Weighted clusters for the spin-1/2 XXZ model on the J₁–J₂ triangular lattice, J = (1, 0.6), Δ = 1.5

Spins 1/2 sit on the infinite J₁–J₂ triangular lattice. Its 2D cell has one site (A), and A(1,0) is A shifted by (1,0) cells. Each cell's six bonds form two symmetry classes:
class 1, J₁ = 1: A–A(1,0), A–A(0,1), A–A(1,−1) (first neighbours, making a connected net)
class 2, J₂ = 0.6: A–A(1,1), A–A(2,−1), A–A(1,−2) (second neighbours, making separate nets)
H = Σ J (SˣᵢSˣⱼ + SʸᵢSʸⱼ + Δ SᶻᵢSᶻⱼ) counts each bond once, with Δ = 1.5 and ħ = 1. Bound the ground-state energy per site, e.

Bounds are rounded outwards (lower ones down, upper ones up), and a tiny safety margin can shift even round values. Gaps and percentages come from the printed numbers.

Let t₁, t₂ be the means of ⟨SˣSˣ + SʸSʸ⟩ over each class and z₁, z₂ those of ⟨SᶻSᶻ⟩ over each class. Then e = 3t₁ + 1.8 t₂ + 4.5 z₁ + 2.7 z₂. One bond splits by its total Sᶻ, with levels −0.875, 0.125, 0.375 in class 1; −0.525, 0.075, 0.225 in class 2. Term by term, e ≥ −3 × 0.875 − 3 × 0.525 = −4.2000.

Any state bounds e from above. These repeat a unit along the given cell vectors, perhaps with commuting or disjoint gates on top, so that interval arithmetic can evaluate them on the infinite lattice.
optimized unit | repeated by | e ≤
two unentangled spins | (1,0) (1,−2) | −0.6 + 10⁻⁶
two spins with 12 commuting gates exp(−iθSᶻSᶻ), one a bond, in local axes | (1,0) (1,−2) | −0.7109
one 16-site cluster | (4,−4) (2,2) | −0.6902
one 16-site cluster joined by three 4-site gates | (4,−4) (2,2) | −0.7131

For Anderson's cluster bound, spread one cell's total couplings, 3 for t₁, 1.8 for t₂, 4.5 for z₁ and 2.7 for z₂, over the matching terms in a cluster, to make an operator W. Averaged over its symmetry copies, ⟨W⟩ = e in the ground state, so e ≥ λ for its lowest eigenvalue λ. The weights can be tuned, and other terms added with weights that cancel over equivalent places, since neither changes that average. These are six of 50 clusters tried with tuned weights, each the best trade-off of bound and simplicity in its size range, except V, picked as a weaker contrast:
I, A with four of its twelve neighbours: A, A(−1,0), A(0,−1), A(−1,1), A(1,0)
II, A with six of its twelve neighbours: A, A(1,0), A(−1,0), A(0,1), A(0,−1), A(1,−1), A(−1,1)
III, A with eight of its twelve neighbours: A, A(−1,0), A(0,−1), A(−1,1), A(1,0), A(0,1), A(1,−1), A(−1,−1), A(−2,1)
IV, a class-1 triangle with nine of its 18 neighbours: A, A(1,0), A(0,1), A(1,1), A(1,−1), A(−1,1), A(−1,0), A(0,−1), A(2,0), A(0,2), A(2,−1), A(−1,2)
V, a class-2 triangle with nine of its 22 neighbours: A, A(1,1), A(−1,2), A(1,0), A(−1,1), A(0,2), A(−1,0), A(2,0), A(1,−1), A(1,2), A(−2,2), A(−1,3)
VI, A with its twelve neighbours: A, A(1,0), A(−1,0), A(0,1), A(0,−1), A(1,−1), A(−1,1), A(1,1), A(−1,−1), A(2,−1), A(−2,1), A(1,−2), A(−1,2)

The table has certified lower bounds on e, with the number of free weights in brackets. The gap is from a row's best bound to the best trial state's energy, relative to that energy's magnitude, 0.7131.
cluster | sites | bonds by class | equal weights | tuned weights | added pair terms | added four-site terms | gap | seconds
I | 5 | 6+3 | −1.1127 | −1.0999 (8) | none free | −1.0958 (12) | 54% | 0.1
II | 7 | 12+6 | −0.9626 | −0.9506 (2) | none free | −0.9506 (3) | 33% | 0.3
III | 9 | 16+9 | −0.9783 | −0.8835 (26) | −0.8735 (34) | not run | 22% | 0.8
IV | 12 | 24+15 | −0.8953 | −0.8184 (12) | −0.8091 (18) | not run | 13% | 2
V | 12 | 18+12 | −1.1690 | −1.1329 (4) | −1.1320 (6) | −1.1085 (50) | 55% | 8
VI | 13 | 24+18 | −0.9007 | −0.7929 (8) | −0.7901 (10) | not run | 11% | 3
On VI, tuned weights close 57% of the gap from −0.9007 and added pair terms 1.5%. The 9 sites of III beat the 12 of V by 0.235.

Number the sites of II from 1 to 7. Each row's terms share its weight evenly.
for | terms | equal weight | mean in a ground state of that W | tuned weight
t₁ | 1–2, 1–3, 1–4, 1–5, 1–6, 1–7 | 1.5 | 0.000 | 1.6
t₁ | 2–4, 2–6, 3–5, 3–7, 4–7, 5–6 | 1.5 | −0.167 | 1.4
t₂ | 2–5, 2–7, 3–4, 3–6, 4–6, 5–7 | 1.8 | −0.167 | 1.8
z₁ | 1–2, 1–3, 1–4, 1–5, 1–6, 1–7 | 2.25 | 0.000 | 2.2
z₁ | 2–4, 2–6, 3–5, 3–7, 4–7, 5–6 | 2.25 | −0.083 | 2.3
z₂ | 2–5, 2–7, 3–4, 3–6, 4–6, 5–7 | 2.7 | −0.083 | 2.7
Equal weights let t₁ be −0.167 on 2–4 but 0.000 on the equivalent 1–2. Tuning gives these two terms the weights 0.23 and 0.27, and both means become −0.087 in a mixture of the tuned W's lowest states. For total Sᶻ = 1/2, 3/2, 5/2, 7/2, W's lowest levels are −0.9507, −0.4804, 0.5167, 1.8000. With these rounded weights, interval Cholesky factorization proves W ≥ −0.9507, so e ≥ −0.9507. The table's −0.9506 comes from a separate certificate, with the weights tuned to seven decimals.

The best lower bound is the table's entry for VI with added pair terms, whose certificate isn't printed. So −0.7901 ≤ e ≤ −0.7131, which is 0.1131 to 0.1901 below the unentangled state's −0.6. Diagonalizing 16 sites with periods (4,−4) (1,3) gives an uncertified −0.7417.
uncertified mean | optimum of cluster VI | best trial state | difference × coefficient in e
t₁ | −0.0680 | −0.0563 | 0.0351
t₂ | −0.0576 | −0.0143 | 0.0779
z₁ | −0.0672 | −0.0742 | −0.0315
z₂ | −0.0666 | −0.0684 | −0.0049
The last column adds up to 0.0766, which differs from cluster VI's gap of 0.0770 owing to rounding.

Retuning cluster IV, without added terms, at other values of Δ gives these bounds, beside its uncertified means:
Δ | e ≥ | t₁ | t₂ | z₁ | z₂
0 | −0.5192 | −0.10 | −0.12 | −0.02 | −0.03
0.5 | −0.5892 | −0.10 | −0.12 | −0.03 | −0.04
1 | −0.6844 | −0.09 | −0.11 | −0.04 | −0.06
2 | −0.9772 | −0.06 | −0.08 | −0.07 | −0.07
2.5 | −1.1492 | −0.05 | −0.07 | −0.07 | −0.08
3.5 | −1.5136 | −0.04 | −0.06 | −0.08 | −0.08
Used as a trial state at another Δ, the original ground state has energy e + (3z₁ + 1.8 z₂)(Δ − 1.5), which can't be below that row's bound. Since e ≤ −0.7131, Δ = 3.5 gives 3z₁ + 1.8 z₂ ≥ (−1.5136 + 0.7131)/2 ≥ −0.401 and Δ = 0 gives 3z₁ + 1.8 z₂ ≤ (−0.5192 + 0.7131)/(−1.5) ≤ −0.129.